Temple and Lehmann bounds for a sum of two powers in two dimensions, |m| = 1

In the continuum in two dimensions, H = −∇² + V(r) (ħ = 1, mass ½), with V(r) = r − 0.2/√r. Bound the lowest level E with |m| = 1, using N-term polynomials in r times r^(3/2) e^(−r) or in r² times r^(3/2) e^(−0.25r²) as reduced radial functions. Errors are relative to the kinetic energy.

Bounds are rounded outwards (lower ones down, upper ones up), and Temple's parameter ρ is rounded down. Errors and the gap come from the printed numbers.

Temple's bound, E ≥ ⟨H⟩ − σ²/(ρ − ⟨H⟩) with σ² = ⟨H²⟩ − ⟨H⟩², follows from (H − E)(H − ρ) ≥ 0. It needs a ρ above ⟨H⟩ and no higher than the rest of this sector's spectrum. Interval arithmetic shows V + 0.75/r² ≥ 6.8297 + 0.029624/sinh²(0.23r) − 6.157031 sech²(0.23r). That Pöschl–Teller potential, a constant plus α²s(s − 1)/sinh²(αr) − α²b(b + 1) sech²(αr) with α = 0.23, s = 1.4 and b = 10.3, adds −α²(b − s − 2n)² to that constant for n nodes. It therefore has its second level at 6.8297 − (0.23·6.9)² ≈ 4.311, so take ρ = 4.31. For reference, node counting gives 2.7174159 < E < 2.7174160, with a kinetic energy near 0.983. The tables give the N-term Ritz upper bound, that state's variance and Temple bound, and Lehmann's lower bound. Brackets give errors from the middle of the node count's interval.

For u = r^(3/2) e^(−r), Hu/u = 3/r − 0.2/√r − 1 + r. ⟨1/r⟩ = 2/3 ≈ 0.6666667, ⟨1/√r⟩ = 5√2 √π/16 ≈ 0.7833213 and ⟨r⟩ = 2, so ⟨H⟩ ≈ 2.843336. The square is 9/r² − 1.2/r^(3/2) − 5.96/r + 0.4/√r + 7 − 0.4√r − 2r + r², so ⟨H²⟩ ≈ 6.000000 − 0.751988 − 3.973333 + 0.313329 + 7.000000 − 0.548325 − 4.000000 + 5.000000 ≈ 9.03968 and σ² ≈ 0.95512. Temple subtracts 0.95512/1.4667 ≈ 0.6512.
With u normalized and ru added, the matrices of 1, H and H² are S ≈ [[1, 2], [2, 5]], H ≈ [[2.84334, 5.72584], [5.72584, 16.3831]] and G ≈ [[9.03968, 16.4773], [16.4773, 58.6193]]. From the unrounded entries, Ritz's equation is λ² − 7.69646λ + 13.7975 ≈ 0. Lehmann's bound, the best Temple bound in the span, is the root below ρ of det(G − ρH − λ(H − ρS)), here λ² − 16.6271λ + 35.9626 ≈ 0.
N | Ritz | its σ² | its Temple bound | Lehmann
1 | 2.844 (13%) | 0.955 | 2.192 (53%) | 2.192 (53%)
2 | 2.843 (13%) | 1.029 | 2.141 (59%) | 2.555 (17%)
3 | 2.7487 (3.2%) | 0.1543 | 2.649 (7.0%) | 2.700 (1.8%)
4 | 2.7211 (0.37%) | 0.0640 | 2.680 (3.8%) | 2.705 (1.3%)
6 | 2.7190 (0.16%) | 0.0229 | 2.704 (1.4%) | 2.7156 (0.18%)
8 | 2.717469 (0.0054%) | 0.00256 | 2.7158 (0.16%) | 2.71698 (0.044%)
At N = 8 (80 ms), the Ritz state's innermost 1% of probability carries 82% of σ², and its outermost 1% carries 4%.

For u = r^(3/2) e^(−0.25r²), Hu/u = −0.2/√r + 2 + r − 0.25r². ⟨1/√r⟩ ≈ 0.7728364, ⟨r⟩ = 3√2 √π/4 ≈ 1.879971 and ⟨r²⟩ = 4, so ⟨H⟩ ≈ 2.725404. The square is 0.04/r − 0.8/√r + 4 − 0.4√r + 4r + 0.1r^(3/2) − 0.5r³ + 0.0625r⁴, so ⟨H²⟩ ≈ 0.025066 − 0.618269 + 4.000000 − 0.538950 + 7.519885 + 0.270493 − 4.699928 + 1.500000 ≈ 7.458297 and σ² ≈ 0.030470. Temple subtracts 0.030470/1.5846 ≈ 0.01923.
Adding r²u gives S ≈ [[1, 4], [4, 24]], H ≈ [[2.7254, 10.8589], [10.8589, 78.8236]] and G ≈ [[7.4583, 29.5881], [29.5881, 276.521]]. From the unrounded entries, Ritz's equation is λ² − 7.170288λ + 12.11388 ≈ 0. Lehmann's is λ² − 8.157816λ + 14.75485 ≈ 0.
N | Ritz | its σ² | its Temple bound | Lehmann
1 | 2.7255 (0.82%) | 0.0305 | 2.706 (1.2%) | 2.706 (1.2%)
2 | 2.7253 (0.80%) | 0.0306 | 2.705 (1.3%) | 2.706 (1.2%)
3 | 2.71815 (0.075%) | 0.00590 | 2.7144 (0.31%) | 2.7151 (0.24%)
4 | 2.71787 (0.046%) | 0.00410 | 2.7152 (0.23%) | 2.7153 (0.22%)
6 | 2.717505 (0.0091%) | 0.00131 | 2.71668 (0.075%) | 2.71670 (0.073%)
8 | 2.717446 (0.0031%) | 0.000610 | 2.71706 (0.036%) | 2.71707 (0.035%)
At N = 8 (90 ms), the Ritz state's innermost 1% of probability carries 53% of σ², and its outermost 1% carries 8%. The node count's ρ = 4.36 would take Lehmann's bound to 2.71714 (0.028%).

With ρ = 4.31, the tables give at best 2.71707 ≤ E ≤ 2.717446, a gap of 0.038%.